Ground state of 28 particles with the Coulomb repulsion 1/r on a ring torus

28 identical classical particles lie on the torus (ρ − 1.5)² + z² = 1 (ρ is the distance from the z axis). Each of the 378 pairs adds v = 1/r, with r the straight-line distance. Enclose the lowest energy E₀ over all configurations.

Bounds are rounded outwards (lower ones down, upper ones up). Gaps come from the printed bounds.

The tangent in r² at r = 3.6 gives v ≥ 0.41666 − 0.010717r² (rounded outwards). All points lie in a ball of squared radius 6.25, so Σ_pairs r² ≤ 4900, and E₀ ≥ 104.9. A regular 28-gon at ρ = 2.5 has the distances 0.56, 1.113, 1.651, 2.169, 2.66, 3.117, 3.536, 3.909, 4.234, 4.505, 4.719, 4.875, 4.969, 5. Unrounded, they give v = 1.786, 0.8988, 0.6055, 0.4610, 0.3759, 0.3208, 0.2828, 0.2558, 0.2362, 0.2220, 0.2119, 0.2051, 0.2013, 0.2000, so E₀ ≤ 172.6.

The best of 600 numerical descents (point group D7d), with its particles grouped by place on the meridian, and with distances and energies from the unrounded positions:
particles | ρ | z | azimuths φ (°) | nearest r | Σv within
7 | 1.902 | 0.916 | 0 51 103 154 206 257 309 | 1.282 | 8.4834
7 | 2.46 | 0.279 | 26 77 129 180 231 283 334 | 1.229 | 6.5578
7 | 2.46 | −0.279 | 0 51 103 154 206 257 309 | 1.229 | 6.5578
7 | 1.902 | −0.916 | 26 77 129 180 231 283 334 | 1.282 | 8.4834
Pairs between rows add 20.9706 (1 with 2), 18.4334 (1 with 3), 16.8725 (1 with 4), 20.4262 (2 with 3), 18.4334 (2 with 4), 20.9706 (3 with 4). The total, verified and rounded up, gives E₀ ≤ 146.190.

Let K(x, x′) = Σ_m K_m(s, s′) cos m(φ − φ′), s being the place on the meridian. If each K_m is a positive semidefinite form in a few functions of s, then Σ_ij K, with i = j included, is a sum of squares. Subtracting it and sharing the one-body terms among the pairs gives E₀ ≥ 378 min [v − 2K(x, x′) + W(x) + W(x′)] with W = −K(x, x)/27. With functions adapted to the trial configuration above, a semidefinite program picks K at sampled positions, and the minimum is then bounded rigorously on small cells that cover all positions. Its dual, the relaxed optimum, is a pair distribution that no configuration need have. The table gives its (uncertified) particle count and mean z in zones cut midway between the rows above, omitting zones with under 0.01 and merging neighbours whose means nearly coincide. Gaps are relative to 28a|v′(a)| = 22.2, with a = 1.26 the median nearest distance.
functions for m = 0, 1, … | relaxed optimum | lower bound | gap | seconds
4 3 2 1 | 0.13 at 0.82, 15.53 at 0.12, 12.19 at −0.16, 0.15 at −0.78 | 133.0 | 59% | 6.3
6 4 3 3 2 1 | 4.09 at 0.86, 10.2 at 0.42, 9.23 at −0.44, 4.48 at −0.85 | 142.34 | 17% | 5.4
8 7 5 4 4 3 2 2 1 | 7.95 at 0.86, 7.27 at 0.13, 4.45 at −0.16, 8.33 at −0.85 | 145.675 | 2.3% | 6.9
12 10 9 7 6 6 5 4 3 3 2 1 1 | 8.11 at 0.89, 11.82 at ≈0, 8.07 at −0.89 | 146.089 | 0.45% | 24
13 12 11 10 9 7 7 6 5 4 4 3 2 1 1 | 7.79 at 0.9, 6.86 at 0.14, 5.54 at −0.17, 7.81 at −0.89 | 146.121 | 0.31% | 35

A harmonic costs nothing on a thin ring where its own sum vanishes. On the trial's first row of 7, the unrounded angles give Σ_ij cos m(φ − φ′) = 0, 0, 0, 0, 0, 0, 49, 0, 0, 0, 0, 0, 0, 49 for m = 1 to 14. Of the best kernel's gap of 0.069 (with shares from unrounded values), 14% is the trial's Σ_ij K, led by m = 7 (9%) and m = 0 (5%). Passing from sampled positions to whole cells loses 64%, and the rest is pairs above the minimum.

In all, 146.121 ≤ E₀ ≤ 146.190, a gap of 0.31% against the tangent's 186%.